Four spin-½ fermions in a triple well, in one dimension

Four spin-½ fermions (ħ = m = 1) move in the continuum on the whole line, in the potential v(x) = −4.5 exp(−(x + 2.5)²/0.5625) − 4 exp(−x²/0.5625) − 5 exp(−(x − 2.5)²/0.5625). They have the Rydberg-dressed repulsion w(r) = 0.5/[1 + r⁶]. E is the lowest singlet, and E′ the lowest triplet.

Bounds, including those on v and orbital energies, are rounded outwards (lower ones down, upper ones up). Gaps come from the printed numbers.

Cutting the line at ±11 with Neumann conditions can only lower E, and v ≥ −0.001 outside. With one, two, three or four particles out there, their repulsion dropped and the rest bounded as below, the energy is at least −8.885 − 0.001 = −8.886, −6.082 − 2 × 0.001 = −6.084, −3.234 − 3 × 0.001 = −3.237 or −4 × 0.001 = −0.004. So a lower bound for |x| < 11 holds on the whole line, up to −8.886.

Inside the cuts, orbitals 1 to 4 have energies of at least −3.234, −2.847, −2.453, −0.662. Dropping w gives E ≥ −2 × 3.234 − 2 × 2.847 = −12.162.

A preliminary trial state gives E ≤ −11.36. Bazley's inequality w ≥ P[P(w + c)⁻¹P]⁻¹P − c holds for any projection P and shift c > 0. If P keeps the orbital products with energy under the cutoff −11.36 + 6c, all others stay at or above −11.36, and a finite matrix gives the bound. Projected singly, the pairs in the orbitals (1,1,2,2), even or odd under exchange, would trade means for harmonic means:
pair | number | ⟨w⟩ | 1/⟨1/(w + 0.05)⟩ − 0.05
(1,1) even | 1 | 0.438 | 0.342
(1,2) odd | 3 | 0.0003 − 0.0001 ≈ 0.0002 | 0.0001
(1,2) even | 1 | 0.0003 + 0.0001 ≈ 0.0004 | 0.0001
(2,2) even | 1 | 0.419 | 0.274
First order is about −12.162 + 0.438 + 3 × 0.0002 + 0.0004 + 0.419 ≈ −11.304. The cutoff −11.06 keeps four singlets and gives −11.504. The best trial state's main configurations in the first eight orbitals have these uncertified weights.
orbitals | energy | in that matrix's lowest state | in the best trial state
(1,1,2,2) | −2 × 3.234 − 2 × 2.847 = −12.162 | 0.7921 | 0.6485
(1,1,2,3) | −2 × 3.234 − 2.847 − 2.453 = −11.768 | 0.2017 | 0.3421
(1,1,3,3) | −2 × 3.234 − 2 × 2.453 = −11.374 | 0.0027 | 0.0047
(1,2,2,3) | −3.234 − 2 × 2.847 − 2.453 = −11.381 | 0.0035 | 0.0034
all others | – | under 0.0005 | 0.0013

Rayleigh–Ritz with walls at ±11 gives upper bounds, and gaps are relative to w's effect, 0.793.
c | cutoff | Neumann states | lower | upper | gap | time
0.05 | −11.06 | 4 | −11.51 | −11.36 | 19% | 40 ms
0.3 | −9.56 | 10 | −11.414 | −11.365 | 6.2% | 40 ms
0.7 | −7.16 | 100 | −11.383 | −11.368 | 1.9% | 90 ms
1 | −5.36 | 391 | −11.3733 | −11.3694 | 0.49% | 0.21 s
Neumann cuts at ±3 give −13.576 inside but only −13.830 outside, and walls there give −8.856. Neumann cuts at ±4 give −11.424 inside and −9.019 outside, and walls there give −11.319. Altogether −11.3733 ≤ E ≤ −11.3694.

The same method encloses the other states.
state | bound without w (inside the cuts) | main orbitals and weight | lower | upper | minus E
lowest triplet | −11.768 | (1,1,2,3), over 99% | −11.2938 | −11.2899 | [0.0756, 0.0834]
lowest quintet | −9.196 | (1,2,3,4), 99% | −8.904 | −8.893 | [2.4654, 2.4803]
The ratio of the quintet's excitation energy to the triplet's lies in [29.5, 32.9].

Other repulsions give:
w | E | E′ − E
0.05/[1 + r⁶] | [−12.07627, −12.07619] | [0.35660, 0.35675]
0.125/[1 + r⁶] | [−11.94942, −11.94903] | [0.30117, 0.30191]
0.25/[1 + r⁶] | [−11.7429, −11.7415] | [0.2124, 0.2151]
0.75/[1 + r⁶] | [−11.0942, −11.0875] | [0.0264, 0.0403]